BN¹¹⁺ at a bond length of 0.4: from a local energy fitted at a few configurations to a proof

An electron moves around two fixed nuclei on the z axis: A, of charge 7, at z = −0.2, and B, of charge 5, at z = 0.2. Its distances are a from A and b from B. E is the ground-state energy. In atomic units, without the constant Coulomb energy between A and B,
  H = −∇²/2 + V, with V = −7/a − 5/b.
A large variational calculation gives E ≈ −38.1860 (computed), and the continuum starts at 0. The task is to prove a lower bound without a basis set.

The configurations are |a − b| ≤ 0.4 ≤ a + b. Let c = (a² + b² − 0.16)/(2ab), the cosine of the angle between the directions to A and B. The lowest state is unique and has no nodes, so it is a function of a and b. With Δ = ∇²,
  |∇a|² = 1, |∇b|² = 1, ∇a·∇b = c, Δa = 2/a, Δb = 2/b.

The local energy of φ = exp(−S) is
  W = Hφ/φ = V + ΔS/2 − |∇S|²/2.
For any state ψ of this form, integration by parts gives ⟨ψ|H − W|ψ⟩ = ∫|∇ψ − ψ∇φ/φ|²/2 ≥ 0, so E ≥ inf W (Barta's inequality). Here S must be finite inside the region. It may have cusps, but no kink across a surface, which would add a delta function to W. It is easy to choose the coefficients that maximize the lowest W on a sample of configurations, but that proves nothing, since the optimum tends to push W down wherever it is not sampled. So minimize W numerically to find a counterexample, a simple configuration where W is lower, add it to the sample, and optimize again. The coefficients are rounded one at a time, optimizing the rest again. Rounding can lower W a little. The final bound is a round number just below inf W, and its gap to E comes from the printed numbers. Where W can diverge, the constraint is that its leading coefficient is not negative. Limits are for ε → 0⁺.

Take S = αa + βb + γ(a − b)² + δ(a − b)³, for which
  W = (α − 7)/a + 2γ(a − b)/a + 3δ(a − b)²/a + (β − 5)/b − 2γ(a − b)/b − 3δ(a − b)²/b + 2γ + 6δ(a − b) − 2γc − 6δc(a − b) − (α + 2γ(a − b) + 3δ(a − b)²)²/2 − (β − 2γ(a − b) − 3δ(a − b)²)²/2 − c(α + 2γ(a − b) + 3δ(a − b)²)(β − 2γ(a − b) − 3δ(a − b)²).
The last two terms of S were picked by scanning about 30 simple ones, with constants sized from the variational wave function. That scan already optimized S over all configurations, and proved E ≥ −39 with
  S = 5.51a + 2.44b − 3.01(a − b)² − 1.7(a − b)³.
Here the coefficients are found again from a sample, and the known optimum's gap to E sets how finely to round, and when to stop.

Begin with a sample of typical configurations, drawn at random from the variational wave function and moved to the nearest points of a coarse grid:
  a = 0.1, b = 0.4 (on the side of A): W ≈ −82.5 + 10α + 2.5β − 2.75γ + 0.45δ − (0.70711α + 0.088388β − 0.37123γ + 0.16705δ)² − (0.70156β + 0.42094γ − 0.18942δ)²
  a = 0.3, b = 0.5 (on the side of A): W ≈ −33.33 + 3.333α + 2β + 0.2667γ − 0.32δ − (0.7071α + 0.4243β − 0.1131γ + 0.03394δ)² − (0.5657β + 0.2263γ − 0.06788δ)²
  a = 0.11, b = 0.49 (on the side of A): W ≈ −73.84 + 9.0909α + 2.0408β − 5.0686γ + 2.7242δ − (0.70711α + 0.60478β − 0.077769γ + 0.044328δ)² − (0.36639β + 0.27846γ − 0.15872δ)²
  a = 0.15, b = 0.45 (on the side of A): W ≈ −57.778 + 6.6667α + 2.2222β − 1.6296γ + 0.26667δ − (0.70711α + 0.34046β − 0.21999γ + 0.098995δ)² − (0.61975β + 0.37185γ − 0.16733δ)²
  a = 0.2, b = 0.6 (on the axis, on the side of A): W = −α²/2 − αβ − β²/2 + 5α + 5β/3 − 8γ/3 + 8δ/5 − 130/3
  a = 0.12, b = 0.32 (on the side of A): W = −α²/2 + 9αβ/16 + 5αγ/8 − 3αδ/16 − β²/2 − 5βγ/8 + 3βδ/16 − γ²/4 + 3γδ/20 − 9δ²/400 + 25α/3 + 25β/8 + 25γ/24 − 5δ/4 − 1775/24
  a = 0.25, b = 0.55 (on the side of A): W ≈ −37.1 + 4α + 1.82β − 0.8γ + 0.131δ − (0.707α + 0.527β − 0.108γ + 0.0486δ)² − (0.471β + 0.283γ − 0.127δ)²
  a = 0.03, b = 0.41 (on the side of A): W ≈ −245.528 + 33.3333α + 2.43902β − 22.2114γ + 11.9376δ − (0.707107α + 0.258698β − 0.340791γ + 0.194251δ)² − (0.658085β + 0.500144γ − 0.285082δ)²
  a = 0.125, b = 0.475 (on the side of A): W ≈ −66.526 + 8α + 2.1053β − 3.4947γ + 1.5032δ − (0.70711α + 0.48381β − 0.15631γ + 0.082062δ)² − (0.51568β + 0.36098γ − 0.18951δ)²
The last four were added one at a time, because the fits to smaller samples overshot the computed E by too much.

Round 1. The best coefficients for the sample are about δ = 47, γ = 52, β = −20.14 and α = 26.7, and the lowest W in it is then −30.34. That is above the computed E, so W must be lower somewhere else.
A counterexample is a = 0.4 + ε, b = ε (at B), where
  εW → β − 0.8γ − 0.48δ − 5.
With these coefficients that is −89, so W → −∞. Add it to the sample.

Round 2. The best coefficients for the sample are about δ = −5.2, γ = −2.56, β = 0.466 and α = 7.15, and the lowest W in it is then −37.32. That is above the computed E, so W must be lower somewhere else.
A counterexample is a = ε, b = 0.4 + ε (at A), where
  εW → α − 0.8γ + 0.48δ − 7.
With these coefficients that is −0.30, so W → −∞. Add it to the sample.

Round 3. The best coefficients for the sample are about δ = −3.6, γ = −2.63, β = 1.18 and α = 6.624, and the lowest W in it is then −37.44. That is above the computed E, so W must be lower somewhere else.
A counterexample is a = 0.395, b = 0.005 (between A and B, on the side of B), where
  W ≈ −1017.72 + 2.53165α + 200β − 150.025γ − 85.4248δ − (0.707107α − 0.707107β + 1.10309γ + 0.645306δ)².
With these coefficients that is −64.7. Add it to the sample.

Round 4. The best coefficients for the sample are about δ = −3.6, γ = −2.72, β = 1.26 and α = 6.552, and the lowest W in it is then −37.49. That is above the computed E, so W must be lower somewhere else.
A counterexample is a = 0.375, b = 0.025 (between A and B, on the side of B), where
  W ≈ −218.67 + 2.6667α + 40β − 22.133γ − 9.52δ − (0.70711α − 0.70711β + 0.98995γ + 0.51972δ)².
With these coefficients that is −57.0. Add it to the sample.

Round 5. The best coefficients for the sample are about δ = −3.9, γ = −3.16, β = 1.5 and α = 6.35, and the lowest W in it is then −37.72. That is above the computed E, so W must be lower somewhere else.
A counterexample is a = 0.3, b = 0.1 (between A and B, on the side of B), where
  W ≈ −73.3 + 3.33α + 10β + 1.33γ + 1.6δ − (0.707α − 0.707β + 0.566γ + 0.17δ)².
With these coefficients that is −48.6. Add it to the sample.

Round 6. The best coefficients for the sample are about δ = −1.8, γ = −2.9, β = 2.28 and α = 5.7, and the lowest W in it is then −38.61.
A counterexample is a = 0.4, b = 0.1 (on the side of B), where
  W ≈ −67.5 + 2.5α + 10β − 2.75γ − 0.45δ − (0.7071α + 0.08839β + 0.3712γ + 0.1671δ)² − (0.7016β − 0.4209γ − 0.1894δ)².
With these coefficients that is −39.81. Add it to the sample.

Round 7. The best coefficients for the sample are about δ = −2.1, γ = −3.2, β = 2.38 and α = 5.57, and the lowest W in it is then −38.62.
A counterexample is a = 0.37, b = 0.15 (on the side of B), where
  W ≈ −52.252 + 2.7027α + 6.6667β + 0.26667γ + 0.75157δ − (0.70711α − 0.0038222β + 0.31281γ + 0.10323δ)² − (0.7071β − 0.31112γ − 0.10267δ)².
With these coefficients that is −39.49. Add it to the sample.

Round 8. The best coefficients for the sample are about δ = −1.7, γ = −3, β = 2.44 and α = 5.5, and the lowest W in it is then −38.89.
A counterexample is a = 0.07, b = 0.47 (on the axis, on the side of A), where
  W = −α²/2 − αβ − β²/2 + 100α/7 + 100β/47 − 3200γ/329 + 1920δ/329 − 5200/47.
With these coefficients that is −39.14. Add it to the sample.

Round 9. The best coefficients for the sample are about δ = −1.7, γ = −3.03, β = 2.44 and α = 5.5, and the lowest W in it is then −38.88.
A counterexample is a = 0.15, b = 0.39 (on the side of A), where
  W ≈ −59.49 + 6.667α + 2.564β − 0.2188γ − 0.5514δ − (0.7071α + 0.08824β − 0.2971γ + 0.1069δ)² − (0.7016β + 0.3368γ − 0.1212δ)².
With these coefficients that is −39.03. Add it to the sample.

Round 10. The best coefficients for the sample are about δ = −1.6, γ = −2.91, β = 2.42 and α = 5.56, and the lowest W in it is then −38.94.
A counterexample is a = 0.41, b = 0.14 (on the side of B), where
  W ≈ −52.79 + 2.439α + 7.143β − 1.023γ + 0.2004δ − (0.7071α + 0.1706β + 0.2897γ + 0.1173δ)² − (0.6862β − 0.3706γ − 0.1501δ)².
With these coefficients that is −39.14. Add it to the sample.

Round 11. The best coefficients for the sample are about δ = −1.8, γ = −3.07, β = 2.47 and α = 5.54, and the lowest W in it is then −38.97.
A counterexample is a = 0.41, b = 0.17 (on the side of B), where
  W ≈ −46.485 + 2.439α + 5.8824β − 0.18364γ + 0.46278δ − (0.70711α + 0.18768β + 0.24932γ + 0.089757δ)² − (0.68174β − 0.32724γ − 0.11781δ)².
With these coefficients that is −39.06. Add it to the sample.

Round 12. The best coefficients for the sample are about δ = −1.7, γ = −3.01, β = 2.46 and α = 5.53, and the lowest W in it is then −38.99.
No configuration is much lower now. With S = 5.53a + 2.46b − 3.01(a − b)² − 1.7(a − b)³, the inequality W ≥ −39.03, with its denominators cleared, was verified rigorously for all configurations by Bernstein subdivision. That proves E ≥ −39.03, which leaves a gap of 0.84 to the computed E. This bound is worse than the −39 that the scan had already proved. Without rounding, the lowest W in the sample could reach −38.98 (computed). So no coefficients can give more than about that, and the rest of the gap needs more terms.